The one-dimensional soft-Coulomb model of H₂

Two electrons on a continuous line repel by w(r) = 1/√(r² + 1), in atomic units. Fixed nuclei of charges 1 and 1 at x = −1.5 and 1.5 attract each with v(x) = −1/√((x + 1.5)² + 1) − 1/√((x − 1.5)² + 1). E is the lowest singlet, and E′ the second singlet. Nuclear repulsion is not included.

Bounds, including those on v, orbital energies and Onsager's cost, are rounded outwards (lower ones down, upper ones up). Gaps come from the printed numbers.

Cutting the line at ±16 with Neumann conditions can only lower E, and v ≥ −0.126 outside. With one or two electrons out there, their repulsion dropped and the rest bounded as below, the energy is at least −1.109 − 0.126 = −1.235 or −2 × 0.126 = −0.252. So a lower bound for |x| < 16 holds on the whole line, up to −1.235.

At the nuclei, v(1.5) = −1/√10 − 1 = −1.316. Inside the cuts, orbitals 1 to 7 have energies of at least −1.109, −0.856, −0.496, −0.332, −0.229, −0.171, −0.137. Dropping w gives E ≥ −2 × 1.109 = −2.218.

Onsager: w is positive definite, so the two electrons with countercharges 0.8 and 0.8 at −1.5 and 1.5 have energy ≥ 0, self-terms included. In place of their repulsion, v becomes −0.2/√((x + 1.5)² + 1) − 0.2/√((x − 1.5)² + 1), at a cost of ½(2 + 0.8² + 0.8²)w(0) + 0.64w(3) ≤ 1.843. The new levels inside the cuts give E ≥ −2 × 0.188 − 1.843 = −2.219, worse than dropping w.

A preliminary trial state gives E ≤ −1.7. Bazley's inequality w ≥ P[P(w + c)⁻¹P]⁻¹P − c holds for any projection P and shift c > 0. If P keeps the orbital products with energy under the cutoff −1.7 + c, all others stay at or above −1.7, and a finite matrix gives the bound. For the orbitals (1,1) alone, ⟨w⟩ ≈ 0.614 would become 1/1.357 − 0.2 ≈ 0.537 at c = 0.2. The cutoff −1.5 keeps (1,1), (1,2), (1,3) and (2,2), where 1/(w + 0.2) ≈ [[1.357, 0, 0.258, −0.323], [0, 1.239, 0, 0], [0.258, 0, 1.796, −0.337], [−0.323, 0, −0.337, 1.654]]. From unrounded entries and orbital energies, H becomes [[−1.6312, 0, −0.0876, 0.1354], [0, −1.3565, 0, 0], [−0.0876, 0, −1.2157, 0.1027], [0.1354, 0, 0.1027, −1.2592]], which gives −1.704. The best trial state's main configurations in the first eight orbitals have these uncertified weights.
orbitals | energy | in that matrix's lowest state | in the best trial state (hard-wall orbitals)
(1,1) | −2 × 1.109 = −2.218 | 0.8343 | 0.8196
(2,2) | −2 × 0.856 = −1.712 | 0.1108 | 0.1174
(1,3) | −1.109 − 0.496 = −1.605 | 0.0549 | 0.0605
(1,5) | −1.109 − 0.229 = −1.338 | left out | 0.0010
(3,3) | −2 × 0.496 = −0.992 | left out | 0.0004
(1,7) | −1.109 − 0.137 = −1.246 | left out | 0.0003
(2,4) | −0.856 − 0.332 = −1.188 | left out | 0.0002
all others | – | under 0.0005 | 0.0006

Rayleigh–Ritz with walls at ±16 gives upper bounds, and gaps are relative to w's effect, 0.517.
c | cutoff | Neumann states | lower | upper | gap | time
0.2 | −1.5 | 4 | −1.7031 | −1.6986 | 0.87% | 40 ms
0.5 | −1.2 | 10 | −1.7018 | −1.6995 | 0.44% | 40 ms
1 | −0.7 | 26 | −1.70120 | −1.70048 | 0.14% | 40 ms
2 | 0.3 | 107 | −1.70100 | −1.70082 | 0.035% | 60 ms
5 | 3.3 | 365 | −1.700948 | −1.700933 | 0.0029% | 0.17 s
So −1.700948 ≤ E ≤ −1.700933. The trial state has ⟨w⟩ ≈ 0.417 and largest natural occupations 1.758, 0.235, 0.006, under 0.001, with 1.00 and 1.00 electrons nearest to x = −1.5 and 1.5.

The same method encloses the other state.
state | bound without w (inside the cuts) | main orbitals and weight | lower | upper | minus E
second singlet | −1.965 | (1,2), 74% | −1.3835415 | −1.3835394 | [0.3173915, 0.3174086]

Moving the two nuclei gives:
distance | nuclear repulsion | that plus E | E′ − E
2 | w(2) = 0.4472 | [−1.44191, −1.44188] | [0.37690, 0.37694]
2.5 | w(2.5) = 0.3714 | [−1.41346, −1.41345] | [0.33929, 0.33933]
3 | w(3) = 0.3162278 | [−1.384721, −1.384705] | [0.3173915, 0.3174086]
3.5 | w(3.5) = 0.2747 | [−1.36344, −1.36342] | [0.31054, 0.31058]
4.5 | w(4.5) = 0.2169 | [−1.34381, −1.34380] | [0.32579, 0.32583]
The total rises at each step outwards.